Quantum bond vibrations in an acyclic C₁₄H₁₆ skeleton

In a Su–Schrieffer–Heeger model without Coulomb terms, 14 π electrons in all, each of spin ½, move on 14 carbon atoms, bonded along 1–2–3–4–5–6–7–8–9–10–11, 3–14, 4–13, 7–12. The one-electron matrix h has −t on each of the 13 bonds, and each t is the coordinate of its own untruncated oscillator, with the potential (t − 1)²/κ and the quantum ω. In units of an unstrained bond's hopping, κ = 0.4 and ω = 0.1. Enclose the ground energy E, counted from the free oscillators' zero-point energy.

Bounds are rounded outwards (lower ones down, upper ones up), and both terms of a bond's energy are rounded so as to lower it. The tables' gaps come from the printed numbers.

At t = 1, det(x + h) = (x⁴ − 4x² + 1)(x¹⁰ − 9x⁸ + 26x⁶ − 29x⁴ + 11x² − 1). The occupied Hückel levels are −2.151, −1.932, −1.505, −1.221, −0.699, −0.518, −0.362, which before rounding give −16.774. A Lewis structure that doubles 1–2, 3–14, 4–13, 5–6, 7–12, 8–9, 10–11, at t = 1.4, gives E ≤ −7·2.4 = −16.8.

At any geometry the electrons' energy is at least −tr|X|, with X = h − μ, and tr|X| ≤ tr(A + XA⁻¹X)/2 for every matrix A > 0. That is quadratic in the t's, so H lies above a set of softened harmonic oscillators. For μ = 0 and a diagonal A, each atom adds −A/2. A bond gains −ct², with c the mean of 1/A on its two atoms, and its ground energy is −c/(1 − κc) + (ω/2)(√(1 − κc) − 1).
A = 1.8, as in McClelland's bound, gives E ≥ −14·0.9 − 13(0.7143 + 0.006) = −21.9639. Better, take A = 1.3 on the five atoms with one bond, 1.8 on the six atoms with two bonds and 2.2 on the three atoms with three bonds:
two bonds of type 1–2: c = 155/234, 1 − κc = 86/117, energy −0.9012 − 0.0072
three bonds of type 1–3: c = 175/286, 1 − κc = 108/143, energy −0.8102 − 0.0066
three bonds of type 2–2: c = 5/9, 1 − κc = 7/9, energy −0.7143 − 0.006
four bonds of type 2–3: c = 50/99, 1 − κc = 79/99, energy −0.633 − 0.0054
one bond of type 3–3: c = 5/11, 1 − κc = 9/11, energy −0.5556 − 0.0048
So E ≥ −(5·1.3 + 6·1.8 + 3·2.2)/2 − 2·0.9084 − 3·0.8168 − 3·0.7203 − 4·0.6384 − 1·0.5604 = −21.4921.

From above, relaxing the bonds to t = 1 + κp, with p the bond order, moves the levels to −2.63, −2.39, −1.92, −1.58, −0.99, −0.76, −0.56, at an elastic cost of 2.463. From the unrounded levels, that determinant gives E ≤ −19.196, and mixing in states with one phonon and one electron–hole pair gives E ≤ −19.218 (30 ms). The unrounded levels' HOMO–LUMO gap goes from 0.724 to 1.119. The tables give upper minus lower bound relative to the upper bound's gain over Hückel, here 2.444. The choice A = |X|, with μ at the Fermi level, makes the inequality exact at one geometry. At the relaxed one its diagonal is 1.27, 1.69, 1.97, 1.98, 1.60, 1.59, 2.01, 1.58, 1.62, 1.72, 1.23, 1.11, 1.14, 1.17. The first two rows are worked above, and each later bound is a separate certificate with a full matrix A.
A | E ≥ | gap
a number | −21.9639 | 112%
by number of bonds | −21.4921 | 93%
|X| with every t ≈ 1.26 | −19.468 | 10%
|X| at the relaxed geometry | −19.312 | 3.8%
optimized (10 ms) | −19.311 | 3.8%

At the relaxed geometry the comparison potential touches the true one and is convex, so for classical nuclei that geometry is the global minimum (to 10⁻⁶ in energy). The optimized A leaves frequencies of 0.74, 0.76, 0.76, 0.78, 0.80, 0.81, 0.82, 0.85, 0.86, 0.88, 0.89, 0.90, 0.90 times ω. Against the determinant it loses 0.115, 0.66% of that in the potential's minimum and 99.34% in zero-point energy, while the phonon admixture gains 0.022. Uncertified:
bonds | Hückel p | relaxed t | mean t in the lower bound
1–2 | 0.91 | 1.37 | 1.37
2–3 | 0.41 | 1.15 | 1.15
3–4 | 0.37 | 1.13 | 1.13
3–14 | 0.83 | 1.35 | 1.34
4–5, 7–8 | 0.44 | 1.16 | 1.16
4–13, 5–6 | 0.81 | 1.34 | 1.34
6–7 | 0.43 | 1.16 | 1.16
7–12 | 0.78 | 1.33 | 1.33
8–9 | 0.80 | 1.34 | 1.33
9–10 | 0.48 | 1.17 | 1.17
10–11 | 0.87 | 1.36 | 1.36

one change | range of relaxed t | E ≥, relaxed A | E ≥, optimized A | E ≤ | gap
ω = 0.03 | as above | −19.232 | −19.232 | −19.203 | 1.2%
ω = 0.3 | as above | −19.541 | −19.534 | −19.257 | 11%
ω = 0.5 | as above | −19.770 | −19.752 | −19.291 | 18%
ω = 1 | as above | −20.342 | −20.276 | −19.359 | 35%
κ = 0.1 | 1.04 to 1.09 | −17.406 | −17.406 | −17.378 | 4.6%
κ = 0.2 | 1.07 to 1.18 | −18.039 | −18.039 | −17.987 | 4.3%
κ = 0.3 | 1.10 to 1.28 | −18.674 | −18.674 | −18.600 | 4.1%
κ = 1.2 | 1.33 to 2.15 | −24.495 | −24.493 | −24.294 | 2.6%
κ = 1.5 | 1.39 to 2.44 | −26.473 | −26.472 | −26.248 | 2.4%